Bounds on ground-state correlations in the ionic t–V model on a chain with triangles and four sites per cell at n = 1/2

Spinless fermions move on an infinite one-dimensional lattice with sites A, B, C and D in each cell. Each cell's bonds, with the far end's cell offset in brackets, are of three types:
  α: A–B, A–C, B–C
  β: A–D, B–D, C–D
  γ: D–D(1)
Coordination numbers are 3 for A, B and C, and 5 for D.

  H = Σ_bonds [−t T_ij + V q_i q_j] + Σ_sites ε q_i,

with T_ij = c†_i c_j + h.c. and q_i = n_i − ½. Here t = 1 and V = 2; ε = −1 on A, B and C; ε = 1 on D. There are n = 1/2 fermions per site, or 2 per cell, and e is the ground-state energy per site. What can be proved about ⟨q(A0)⟩ and ⟨T(D0,D1)⟩ and about other local means, in any ground state averaged over the translations and point symmetries of H? Sites are named by position, so B1 is site B of cell 1.

Bounds and proved ranges are rounded outwards (lower ends down, upper ends up), and a tiny safety margin can shift even round values. Percentages and ratios come from the printed numbers.

The state's expectation values (moments) have the given density, and obey four more kinds of constraint. Minimizing and maximizing a mean over all symmetric moments that do so is a semidefinite program, whose dual certifies the range.

Positivity: ⟨O†O⟩ ≥ 0 for every O on one bond, and for all linear combinations of the following. Operators are taken from windows: those of radius 0 to 6, counted in bonds, around the site D0 hold 1, 6, 14, 22, 30, 38 and 46 sites. The largest supplies c_i. That of radius 4 supplies n_i; c†_i c_j; c_i c_j; q_i c_j. Here a pair i, j is a bond. Adjoints are included. Positivity is also imposed for all O on the sites A0 B0 C0 D0 A1 D1. These involve 703 moments and give e ≥ −0.88056.

Energy: a ground state lies below every trial state. Uncorrelated sites, filled at random so as to minimize just the on-site terms, have energy −5/24. A Hartree–Fock state in a tripled cell (densities that differ by up to 0.63 on equivalent sites) gives e ≤ −0.86986. A matrix-product state of bond dimension 16 gives e ≤ −0.87162. So the moments' energy is held below −0.87162.

Stationarity: ⟨[H, O]⟩ = 0 for every number-conserving O. A search among O of low degree gave 16 independent equations with no new moments, raising the bound to −0.88024. Examples follow.
O = c†_i c_j − h.c., with i = D0, j = A0, gives after merging equivalent terms
  −2⟨q(A0)⟩ + 2⟨q(D0)⟩ − 2⟨T(A0,B0)⟩ + 4⟨T(A0,D0)⟩ − 2⟨T(A0,D1)⟩ + 4⟨q(D1) T(A0,D0)⟩ = 0.
From the best trial state's unrounded means these terms are about −0.10, −0.29, −0.69, 1.15, 0.06 and −0.13, which cancel to two decimals. Without stationarity, the moments found at the lowest and highest ⟨q(A0)⟩ make it 0.33 and −0.13.
O = q_k c†_i c_j − h.c., with i = D0, j = A0, k = B0, gives after merging equivalent terms
  −2⟨q(A0) q(B0)⟩ + 2⟨q(A0) q(D0)⟩ − ⟨q(A0) T(B0,C0)⟩ + 4⟨q(A0) T(B0,D0)⟩ − ⟨q(D0) T(A0,B0)⟩ − 2⟨q(A0) T(B0,D1)⟩ + 4⟨q(A0) q(D1) T(B0,D0)⟩ = 0.
From the best trial state's unrounded means these terms are about 0.16, −0.13, −0.04, −0.03, 0.06, −0.02 and −0.0004, which cancel to two decimals.

Stability: the state is a ground state of H − μN for some chemical potential μ, so ⟨O†[H − μN, O]⟩ ≥ 0. This is imposed for linear combinations of one-site operators from the window of radius 4. Since μ is unknown, they have to conserve N. For Hermitian O it is the sum rule ⟨[O, [H, O]]⟩ ≥ 0:
  O = q(A0) gives 2⟨T(A0,B0)⟩ + ⟨T(A0,D0)⟩ ≥ 0.

The table has the proved ranges as constraints are added, and then as some are weakened again.
constraints | ⟨q(A0)⟩ | ⟨T(D0,D1)⟩ | seconds
single bonds and energy | −0.146 to 0.167 | −1.000 to 1.000 | <0.1
positivity and energy | −0.008 to 0.091 | 0.138 to 0.504 | 12
+ stationarity | −0.005 to 0.089 | 0.147 to 0.495 | 13
+ stability | −0.005 to 0.089 | 0.147 to 0.495 | 13
no energy ceiling | −0.167 to 0.130 | −0.001 to 0.642 | 8
no energy ceiling and no stability | −0.167 to 0.167 | −0.642 to 0.642 | 7
For ⟨q(A0)⟩, stationarity narrows the range by 5.1%. With no ceiling it is 3.2 times as wide, and there stability cuts 11% of the range. For ⟨T(D0,D1)⟩, stationarity narrows the range by 4.9%. With no ceiling it is 1.8 times as wide, and there stability cuts 50% of the range.

With all constraints, the proved ranges are these, beside uncertified values.
mean | bonds apart | proved range | best trial state | mean field
⟨q(A0)⟩ | 0 | −0.005 to 0.089 | 0.048 | 0.033
⟨q(D0)⟩ | 0 | −0.266 to 0.013 | −0.145 | −0.098
⟨T(D0,D1)⟩ | 1 | 0.147 to 0.495 | 0.325 | 0.379
⟨T(A0,B0)⟩ | 1 | 0.218 to 0.472 | 0.347 | 0.398
⟨T(A0,D0)⟩ | 1 | 0.145 to 0.427 | 0.287 | 0.231
⟨T(A0,D1)⟩ | 2 | −0.074 to 0.033 | −0.030 | −0.048
⟨T(D0,D2)⟩ | 2 | −0.032 to 0.220 | 0.110 | 0.100
⟨q(A0) q(B0)⟩ | 1 | −0.084 to −0.070 | −0.082 | −0.082
⟨q(D0) q(D1)⟩ | 1 | −0.200 to 0.050 | −0.045 | −0.077
⟨q(A0) q(D0)⟩ | 1 | −0.080 to −0.044 | −0.064 | −0.062
⟨q(A0) q(D1)⟩ | 2 | −0.026 to 0.066 | 0.006 | 0.016
⟨q(D0) q(D2)⟩ | 2 | −0.067 to 0.177 | 0.005 | −0.035

The ranges exclude none of the mean-field values. The energy itself is known to 1.3% of the 0.66329 gained over the uncorrelated sites: −0.88024 ≤ e ≤ −0.87162.